Barta's bound for the XXZ model on a sawtooth ring of 3 triangles

For 6 spins 1/2, H = Σ (−SᵢˣSⱼˣ − SᵢʸSⱼʸ − 0.5 SᵢᶻSⱼᶻ) over 9 bonds: 1–2, 1–3, 1–5, 1–6, 2–3, 3–4, 3–5, 4–5, 5–6. Bound the lowest energy E with total Sᶻ = 0, and the step from E to the lowest energy with Sᶻ = 1.

Bounds are rounded outwards (lower ones down, upper ones up) unless marked “about”, and the stars' minima are rounded down. Errors and the step's range come from the printed bounds.

Every exchange element is −1/2, though the graph has odd loops, so E ≥ min Hψ/ψ for any ψ > 0 on the 20 configurations with 3 spins down. If a counts antiparallel bonds, ψ = 1 has Hψ/ψ = −1.125 − 0.25a. As a is at most 6 and averages 9×2×3×3/(6×5) = 27/5, −2.625 ≤ E ≤ −2.475.

Take ψ = tᵃ with t = 1. Exchanging an antiparallel bond's spins adds −½t^(the change in a) to the diagonal energy. The worst configuration at each a:
a | configurations | down spins of the worst | Hψ/ψ
6 | 14 | {1,2,4} | 0.375 − ½(4 + 2t⁻²) ≥ −2.625
4 | 6 | {1,2,3} | −0.125 − ½(4t²) ≥ −2.125
So E ≥ −2.625. No other t does better.

For comparison, a star of d bonds with Sᶻ = m has its lowest level at −Δ/4 − ½√((d+1)²/4 + (Δ² − 1)m²) if |m| ≤ (d − 1)/2, where Δ = −0.5 is the zz coupling. Its polarized states, at Δd/4, lie higher. H is half the sum of the stars of 2 and 4 bonds around every site, with the minima 0.125 − ½√(1.5² − 0.75×0.5²) and 0.125 − ½√(2.5² − 0.75×0.5²), so E ≥ ½(−3×0.594 − 3×1.107) = −2.5515.

The eigenvector certifies −2.492745 ≤ E ≤ −2.492744. Barta's and Rayleigh's bounds, each optimized, with parameters counted after symmetry and errors relative to that upper end:
  tᵃ (1 parameter): −2.625 (5.3%) and −2.49207 (0.027%)
  a factor per bond (2 parameters): −2.492745 (<0.001%) and −2.492744 (<0.001%)
  + pairs at distance 2 (2 parameters): −2.492745 (<0.001%) and −2.492744 (<0.001%)
Rayleigh's best t is about 1.088, and at its unrounded value Barta's bound is about −2.626.

With 2 spins down, such functions give [−2.351179, −2.351178]. So by them alone the step lies between −2.351179 + 2.492744 = 0.141565 and −2.351178 + 2.492745 = 0.141567. That sector's eigenvector certifies [−2.351179, −2.351178], and the two eigenvectors put the difference in [0.141565, 0.141567].